Which solvable potential comes closest to a harmonic trap with a Gaussian dimple?

In the continuum in three dimensions, H = −½∇² + V(r) (ħ = 1, unit mass), with V(r) = r²/2 − 5e^(−8r²). With n radial nodes, bound the levels (n = 0, ℓ = 0), (n = 0, ℓ = 1), (n = 1, ℓ = 0) and (n = 0, ℓ = 2) by pointwise comparison with solvable potentials. Errors, in brackets, are relative to the kinetic energy.

Bounds are rounded outwards (lower ones down, upper ones up). Errors and the gap come from the printed numbers.

Let U be V plus the centrifugal term. If U − W ≥ c everywhere, min–max puts each level above c plus W's level, and U − W ≤ c puts it below. Each c is proved in interval arithmetic, for rounded parameters. Only some of the forms tried are listed. On each side the last is the best, leaving aside any that barely improves on a simpler one. Errors are measured from the middle of the node count's interval.

For n = 0, ℓ = 0, U = r²/2 − 5e^(−8r²), and a validated node count gives 1.2471 < E < 1.2472, with a kinetic energy near 0.988.
- The Coulomb form, W = ½[s(s − 1)/r² − b/r], has the level ½[−b²/(2n + 2s)²]. With s = 1 and b = 2.49: W = −1.245/r and U − W ≥ 1.7348, tightest at r ≈ 0.33 and 1.1. Adding ½[−(2.49/2)²] ≈ −0.7750 gives E ≥ 0.959 (29%).
- From below, the search found no gain from moving s away from 1 in the Coulomb form.
- The oscillator form, W = ½[s(s − 1)/r² + b²r²], has the level ½[b(4n + 2s + 1)]. With s = 1 and b = 1: W = 0.5r² and U − W ≤ 0, tightest at r = ∞. Adding ½[1·3] ≈ 1.5000 gives E ≤ 1.500 (26%).
- The trigonometric Rosen–Morse form, W = ½[s(s − 1)α²/sin²(αr) − bα cot(αr)], has the level ½[−b²/(2n + 2s)² + α²(n + s)²] inside a wall at π/α. With α = 1.2, s = 1.06 and b = 1.59: W = 0.045792/sin²(1.2r) − 0.954 cot(1.2r) and U − W ≤ 0.9188, tightest at r ≈ 0.69 and 1.8. Adding ½[1.272² − (1.59/2.12)²] ≈ 0.5277 gives E ≤ 1.447 (20%).
- From above, the search found no gain from moving s away from 1 in the oscillator form.
The gap is 49%. This is how far the two best curves lie from U:
r | 0.23 | 0.5 | 0.94 | 1.5 | 2.1
probability inside r | 2% | 15% | 50% | 86% | 98%
Coulomb, below | 0.430 | 0.204 | 0.027 | 0.220 | 1.063
trigonometric Rosen–Morse, above | 1.415 | 0.220 | 0.085 | 0.065 | 0.181

For n = 0, ℓ = 1, U = r²/2 − 5e^(−8r²) + 1/r², and a validated node count gives 2.4772 < E < 2.4773, with a kinetic energy near 1.28.
- Coulomb, with s = 2 and b = 5.62: W = 1/r² − 2.81/r and U − W ≥ 2.986, tightest at r ≈ 1.4. Adding ½[−(5.62/4)²] ≈ −0.987 gives E ≥ 1.99 (38%).
- Pseudoharmonic, with s = 1.82 and b = 0.965: W = 0.7462/r² + 0.4656125r² and U − W ≥ 0.1861, tightest at r ≈ 0.37 and 1.6. Adding ½[0.965·4.64] ≈ 2.2388 gives E ≥ 2.424 (4.2%).
- Trigonometric Rosen–Morse, with α = 0.83, s = 2.53 and b = 4.45: W = 1.333331505/sin²(0.83r) − 1.84675 cot(0.83r) and U − W ≤ 0.7409, tightest at r ≈ 0.95 and 2.0. Adding ½[2.0999² − (4.45/5.06)²] ≈ 1.8181 gives E ≤ 2.559 (6.4%).
- Oscillator, with s = 2 and b = 1: W = 1/r² + 0.5r² and U − W ≤ 0, tightest at r = ∞. Adding ½[1·5] ≈ 2.5000 gives E ≤ 2.500 (1.8%).

For n = 1, ℓ = 0, U = r²/2 − 5e^(−8r²), and a validated node count gives 3.235 < E < 3.236, with a kinetic energy near 1.92.
- Pseudoharmonic, with s = 0.57 and b = 1: W = −0.12255/r² + 0.5r² and U − W ≥ −1.111, tightest at r ≈ 0.27. Adding ½[1·6.14] ≈ 3.070 gives E ≥ 1.95 (67%).
- Coulomb, with s = 1 and b = 5.62: W = −2.81/r and U − W ≥ 2.986, tightest at r ≈ 1.4. Adding ½[−(5.62/4)²] ≈ −0.987 gives E ≥ 1.99 (65%).
- The Pöschl–Teller form, W = ½[α²s(s − 1)/sinh²(αr) − α²b(b + 1) sech²(αr)], has the level ½[−α²(b − s − 2n)²] if b > s + 2n. With α = 0.49, s = 0.75 and b = 6.81: W = −0.022509375/sinh²(0.49r) − 6.384991305 sech²(0.49r) and U − W ≥ 4.78, tightest at r ≈ 0.25 and 2.0. Adding ½[−(0.49·4.06)²] ≈ −1.979 gives E ≥ 2.80 (23%).
- Trigonometric Rosen–Morse, with α = 0.95, s = 1.13 and b = 2.69: W = 0.066288625/sin²(0.95r) − 1.27775 cot(0.95r) and U − W ≤ 1.671, tightest at r ≈ 0.58 and 2.4. Adding ½[2.0235² − (2.69/4.26)²] ≈ 1.848 gives E ≤ 3.52 (15%).
- Oscillator, with s = 1 and b = 1: W = 0.5r² and U − W ≤ 0, tightest at r = ∞. Adding ½[1·7] ≈ 3.500 gives E ≤ 3.50 (14%).

For n = 0, ℓ = 2, U = r²/2 − 5e^(−8r²) + 3/r², and a validated node count gives 3.49763 < E < 3.49764, with a kinetic energy near 1.75.
- Coulomb, with s = 3 and b = 10.4: W = 3/r² − 5.2/r and U − W ≥ 4.502, tightest at r ≈ 1.7. Adding ½[−(10.4/6)²] ≈ −1.5022 gives E ≥ 2.99 (29%).
- Pseudoharmonic, with s = 2.9 and b = 0.986: W = 2.755/r² + 0.486098r² and U − W ≥ 0.1167, tightest at r ≈ 0.37 and 2.0. Adding ½[0.986·6.8] ≈ 3.3524 gives E ≥ 3.469 (1.6%).
- Trigonometric Rosen–Morse, with α = 0.67, s = 3.81 and b = 8.43: W = 2.402984145/sin²(0.67r) − 2.82405 cot(0.67r) and U − W ≤ 0.8922, tightest at r ≈ 1.3 and 2.3. Adding ½[2.5527² − (8.43/7.62)²] ≈ 2.6462 gives E ≤ 3.539 (2.4%).
- Oscillator, with s = 3 and b = 1: W = 3/r² + 0.5r² and U − W ≤ 0, tightest at r = ∞. Adding ½[1·7] ≈ 3.50000 gives E ≤ 3.5000 (0.14%).

By these comparisons, the step from (n = 0, ℓ = 1) up to (n = 1, ℓ = 0) is between 0.30 and 1.08, which proves their order.